Temple–Kato bounds from the top down for a particle on the 4-sphere

(a) A particle on the unit 4-sphere has H = −∇² + V with V = −(1/2) cos²θ + 2 cos³θ (ħ²/2m = 1), where θ is the angle from a pole. E₀ < E₁ < … are its levels among functions of θ alone. Starting from a crude lower bound on E₂, enclose E₁ and then E₀.
(b) As in (a), with V = −2 cos²θ + 2 cos³θ.
(c) As in (a), with V = −4 cos²θ + 2 cos³θ.

Bounds are rounded outwards (lower ones down, upper ones up), and energy variances are rounded up. Gaps and percentages come from the rounded numbers as printed.

(a) Here ∇²ψ = ψ″ + 3ψ′ cot θ, with weight sin³θ. With c = cos θ ∈ [−1, 1], V = 2c³ − c²/2.

Without V, level n is n(n + 3). Since
  V + 5/2 = 2c³ − c²/2 + 5/2 = (c + 1)[2(c − 5/8)² + 55/32] ≥ 0
min–max gives E₂ ≥ 10 − 5/2 = 15/2.

Write η for a state's mean energy and σ² for its variance. For χ = 1/10 + c − c²/5, (H − 4)χ = −2c⁵/5 + 21c⁴/10 − 3c³/10 − 5c²/4. Averaging over the normalized measure, ⟨cⁿ⁺²⟩/⟨cⁿ⟩ = (n + 1)/(n + 5) and odd moments vanish, so ⟨c²⟩ = 1/5, ⟨c⁴⟩ = 3/35, ⟨c⁶⟩ = 1/21, ⟨c⁸⟩ = 1/33 and ⟨c¹⁰⟩ = 3/143. Then
  ‖χ‖² = ⟨c⁴/25 − 2c³/5 + 24c²/25 + c/5 + 1/100⟩ = 3/875 + 24/125 + 1/100 = 719/3500
  (χ, (H − 4)χ) = ⟨2c⁷/25 − 41c⁶/50 + 53c⁵/25 + 4c⁴/25 − 32c³/25 − c²/8⟩ = −41/1050 + 12/875 − 1/40 = −151/3000
  ‖(H − 4)χ‖² = ⟨4c¹⁰/25 − 42c⁹/25 + 93c⁸/20 − 13c⁷/50 − 129c⁶/25 + 3c⁵/4 + 25c⁴/16⟩ = 12/3575 + 31/220 − 43/175 + 15/112 = 2601/80080
so η₁ = 4 + (−151/3000)/(719/3500) = 16199/4314 and σ₁² = (2601/80080)/(719/3500) − (1057/4314)² < 0.0981. As (H − E₁)(H − 15/2) ≥ 0, E₁ ≥ 16199/4314 − 0.0981/(15/2 − 16199/4314) > 3.728.

Now E₁ ≥ 11/3 serves in Temple's inequality for the lowest level. For ψ = 1 − c/3, Hψ = −2c⁴/3 + 13c³/6 − c²/2 − 4c/3. With the same moments,
  ‖ψ‖² = ⟨c²/9 − 2c/3 + 1⟩ = 1/45 + 1 = 46/45
  (ψ, Hψ) = ⟨2c⁵/9 − 25c⁴/18 + 7c³/3 − c²/18 − 4c/3⟩ = −5/42 − 1/90 = −41/315
  ‖Hψ‖² = ⟨4c⁸/9 − 26c⁷/9 + 193c⁶/36 − 7c⁵/18 − 199c⁴/36 + 4c³/3 + 16c²/9⟩ = 4/297 + 193/756 − 199/420 + 16/45 = 149/990
so η = (−41/315)/(46/45) = −41/322 and σ² = (149/990)/(46/45) − (41/322)² < 0.132. Thus E₀ ≥ −41/322 − 0.132/(11/3 + 41/322) > −0.163.

Since E₀ ≤ −41/322, also (H + 41/322)(H − E₁) ≥ 0, and χ gives Kato's E₁ ≤ 16199/4314 + 0.0981/(16199/4314 + 41/322) < 3.781.

So −0.163 ≤ E₀ ≤ −0.127, a gap of 1.5% of the zero-point energy (2.36). Numerically (uncertified) E₀ ≈ −0.1434. On the same scale the lower bound misses it by 0.83%, and the upper by 0.69%. The interval 3.728 ≤ E₁ ≤ 3.781, around the numerical 3.7539, is 1.4% of the numerical spacing.

(b) With c = cos θ ∈ [−1, 1], V = 2c³ − 2c².

Without V, level n is n(n + 3). Since
  V + 4 = 2c³ − 2c² + 4 = (c + 1)[2(c − 1)² + 2] ≥ 0
min–max gives E₂ ≥ 10 − 4 = 6.

For χ = 1/8 + c − c²/4, (H − 3)χ = −c⁵/2 + 5c⁴/2 − 7c³/4 − 2c² + c + 1/8. Averaging over the normalized measure, ⟨cⁿ⁺²⟩/⟨cⁿ⟩ = (n + 1)/(n + 5) and odd moments vanish, so ⟨c²⟩ = 1/5, ⟨c⁴⟩ = 3/35, ⟨c⁶⟩ = 1/21, ⟨c⁸⟩ = 1/33 and ⟨c¹⁰⟩ = 3/143. Then
  ‖χ‖² = ⟨c⁴/16 − c³/2 + 15c²/16 + c/4 + 1/64⟩ = 3/560 + 3/16 + 1/64 = 467/2240
  (χ, (H − 3)χ) = ⟨c⁷/8 − 9c⁶/8 + 23c⁵/8 − 15c⁴/16 − 79c³/32 + 23c²/32 + c/4 + 1/64⟩ = −3/56 − 9/112 + 23/160 + 1/64 = 57/2240
  ‖(H − 3)χ‖² = ⟨c¹⁰/4 − 5c⁹/2 + 8c⁸ − 27c⁷/4 − 127c⁶/16 + 95c⁵/8 + 9c⁴/8 − 71c³/16 + c²/2 + c/4 + 1/64⟩ = 3/572 + 8/33 − 127/336 + 27/280 + 1/10 + 1/64 = 5237/64064
so η₁ = 3 + (57/2240)/(467/2240) = 1458/467 and σ₁² = (5237/64064)/(467/2240) − (57/467)² < 0.378. As (H − E₁)(H − 6) ≥ 0, E₁ ≥ 1458/467 − 0.378/(6 − 1458/467) > 2.9907.

Now E₁ ≥ 23/8 serves in Temple's inequality for the lowest level. For ψ = 1 − c/4 + c²/4, Hψ = c⁵/2 − c⁴ + 5c³/2 + c²/2 − c − 1/2. With the same moments,
  ‖ψ‖² = ⟨c⁴/16 − c³/8 + 9c²/16 − c/2 + 1⟩ = 3/560 + 9/80 + 1 = 313/280
  (ψ, Hψ) = ⟨c⁷/8 − 3c⁶/8 + 11c⁵/8 − 3c⁴/2 + 17c³/8 + 5c²/8 − 7c/8 − 1/2⟩ = −1/56 − 9/70 + 1/8 − 1/2 = −73/140
  ‖Hψ‖² = ⟨c¹⁰/4 − c⁹ + 7c⁸/2 − 9c⁷/2 + 17c⁶/4 + 4c⁵ − 15c⁴/4 − 7c³/2 + c²/2 + c + 1/4⟩ = 3/572 + 7/66 + 17/84 − 9/28 + 1/10 + 1/4 = 1713/5005
so η = (−73/140)/(313/280) = −146/313 and σ² = (1713/5005)/(313/280) − (146/313)² < 0.0886. Thus E₀ ≥ −146/313 − 0.0886/(23/8 + 146/313) > −0.4930.

Since E₀ ≤ −146/313, also (H + 146/313)(H − E₁) ≥ 0, and χ gives Kato's E₁ ≤ 1458/467 + 0.378/(1458/467 + 146/313) < 3.2274.

So −0.4930 ≤ E₀ ≤ −0.4664, a gap of 0.75% of the zero-point energy (3.53). Numerically (uncertified) E₀ ≈ −0.47197. On the same scale the lower bound misses it by 0.60%, and the upper by 0.16%. The interval 2.9907 ≤ E₁ ≤ 3.2274, around the numerical 3.10411, is 6.6% of the numerical spacing.

(c) With c = cos θ ∈ [−1, 1], V = 2c³ − 4c².

Without V, level n is n(n + 3). Since
  V + 6 = 2c³ − 4c² + 6 = (c + 1)[2(c − 3/2)² + 3/2] ≥ 0
min–max gives E₂ ≥ 10 − 6 = 4.

For χ = c, (H − 2)χ = 2c⁴ − 4c³ + 2c. Averaging over the normalized measure, ⟨cⁿ⁺²⟩/⟨cⁿ⟩ = (n + 1)/(n + 5) and odd moments vanish, so ⟨c²⟩ = 1/5, ⟨c⁴⟩ = 3/35, ⟨c⁶⟩ = 1/21 and ⟨c⁸⟩ = 1/33. Then
  ‖χ‖² = ⟨c²⟩ = 1/5
  (χ, (H − 2)χ) = ⟨2c⁵ − 4c⁴ + 2c²⟩ = −12/35 + 2/5 = 2/35
  ‖(H − 2)χ‖² = ⟨4c⁸ − 16c⁷ + 16c⁶ + 8c⁵ − 16c⁴ + 4c²⟩ = 4/33 + 16/21 − 48/35 + 4/5 = 24/77
so η₁ = 2 + (2/35)/(1/5) = 16/7 and σ₁² = (24/77)/(1/5) − (2/7)² = 796/539. As (H − E₁)(H − 4) ≥ 0, E₁ ≥ 16/7 − (796/539)/(4 − 16/7) = 47/33 > 1.424.

Now E₁ ≥ 4/3 serves in Temple's inequality for the lowest level. For ψ = 1 − c/2 + c²/2, (H + 1)ψ = c⁵ − 3c⁴ + 4c³ + 3c²/2 − 5c/2. With ⟨c¹⁰⟩ = 3/143 as well,
  ‖ψ‖² = ⟨c⁴/4 − c³/2 + 5c²/4 − c + 1⟩ = 3/140 + 1/4 + 1 = 89/70
  (ψ, (H + 1)ψ) = ⟨c⁷/2 − 2c⁶ + 9c⁵/2 − 17c⁴/4 + 2c³ + 11c²/4 − 5c/2⟩ = −2/21 − 51/140 + 11/20 = 19/210
  ‖(H + 1)ψ‖² = ⟨c¹⁰ − 6c⁹ + 17c⁸ − 21c⁷ + 2c⁶ + 27c⁵ − 71c⁴/4 − 15c³/2 + 25c²/4⟩ = 3/143 + 17/33 + 2/21 − 213/140 + 5/4 = 3603/10010
so η = −1 + (19/210)/(89/70) = −248/267 and σ² = (3603/10010)/(89/70) − (19/267)² < 0.279. Thus E₀ ≥ −248/267 − 0.279/(4/3 + 248/267) > −1.053.

Since E₀ ≤ −248/267, also (H + 248/267)(H − E₁) ≥ 0, and χ gives Kato's E₁ ≤ 16/7 + (796/539)/(16/7 + 248/267) = 45355/16522 < 2.746.

So −1.053 ≤ E₀ ≤ −0.928, a gap of 2.5% of the zero-point energy (5.05). Numerically (uncertified) E₀ ≈ −0.9531. On the same scale the lower bound misses it by 2.0%, and the upper by 0.50%. The interval 1.424 ≤ E₁ ≤ 2.746, around the numerical 2.2161, is 42% of the numerical spacing.